The transverse-field Ising model on a pair of butterflies linked at the wing tips, at Γ = 4

With Pauli matrices on 8 sites, H = C − Γ Σ Xᵢ and C = Σ J ZᵢZⱼ over 12 bonds:
J = 1 on 1–2, 1–3, 1–4, 2–3, 2–4, 3–7, 4–8, 5–6, 5–7, 5–8, 6–7, 6–8
Bound the lowest energy E₀.

Bounds are rounded outwards (lower ones down, upper ones up), and the values g(b) are rounded down before they are summed. Errors come from the printed bounds.

C is least, −8, in 2 configurations, such as {3,4,5,6} down, which frustrates 1–2, 5–6. So −8 − 8×4 = −40 ≤ E₀ ≤ −32, the energy with every X = 1. Give each site half of its bonds' energy, of size at most ½Σ|J|. Xᵢ anticommutes with that, so E₀ ≥ −8×√(4² + 1.5²) ≥ −34.177.

No off-diagonal element is positive, so E₀ ≥ min Hψ/ψ over configurations, for any ψ > 0 (Barta). Take ψ = r^(C/2) with r = 0.8894. If flipping site i raises C by 2bᵢ, then Hψ/ψ = Σ g(bᵢ) with g(b) = −b/2 − 4×0.8894ᵇ, which is at least −4.315 at b = 3, −4.058 at 1, −3.998 at −1, −4.186 at −3. The worst configuration at each value of C:
C | configurations | down spins of the worst | Hψ/ψ
−8 | 2 | {3,4,5,6} | 4g(3) + 4g(1) ≥ −33.492
−6 | 8 | {3,4,5} | 3g(3) + 4g(1) + g(−1) ≥ −33.175
−4 | 34 | {1,3,4,5} | 2g(3) + 4g(1) + 2g(−1) ≥ −32.858
−2 | 72 | {3,5,6} | 2g(3) + 3g(1) + 2g(−1) + g(−3) ≥ −32.986
0 | 60 | {3,4} | 2g(3) + 2g(1) + 2g(−1) + 2g(−3) ≥ −33.114
2 | 24 | {1,3,4} | g(3) + 2g(1) + 3g(−1) + 2g(−3) ≥ −32.797
4 | 28 | {1,2} | 4g(1) + 4g(−3) ≥ −32.976
6 | 24 | {1} | g(3) + 3g(−1) + 4g(−3) ≥ −33.053
8 | 2 | {1,2,3,4} | 4g(−1) + 4g(−3) ≥ −32.736
12 | 2 | {} | 8g(−3) ≥ −33.488
So Barta's bound is E₀ ≥ −33.492.

The eigenvector certifies −32.67397 ≤ E₀ ≤ −32.67396. It has mean X ≈ 0.98, and weight ≈ 0.021 on the 2 minima of C. Optimized Barta and Rayleigh bounds, with sizes counted after symmetry, and errors from that upper end relative to the 0.67396 that it gains below −32:
  log ψ ∝ C (1 parameter): −33.487 (121%) and −32.6693 (0.69%)
  a weight per bond (3 parameters): −33.093 (62%) and −32.6704 (0.53%)
  + ZᵢZⱼ at distance 2 (5 parameters): −32.754 (12%) and −32.67383 (0.019%)
  + all ZᵢZⱼ (7 parameters): −32.698 (3.6%) and −32.67395 (<0.01%)
  + any function of each bᵢ (9 parameters): −32.6790 (0.75%) and −32.67396 (<0.01%)
Minimizing ⟨H⟩ subject only to ⟨O†O⟩ ≥ 0 needs no enumeration. It gives −32.6829 (1.3%; 23 moments) with O spanned by 1 and single Paulis, −32.6829 (1.3%; 41 moments) with bond ZZ too and −32.67402 (<0.01%; 185 moments, 0.1 s) with all bond strings.

The two simple lower bounds at other fields, each retuned, with wC shared out among the sites and the rest bounded by C's minimum:
Γ | w | anticommutation ≥ | r | Barta ≥ | E₀ ≤
0.25 | 0.15 | −9.50 | 0.46 | −8.56 | −8.16
1 | 0.6 | −13.97 | 0.693 | −12.11 | −10.57
3 | 1 | −26.84 | 0.859 | −25.92 | −24.87
10 | 1 | −80.90 | 0.9523 | −80.64 | −80.28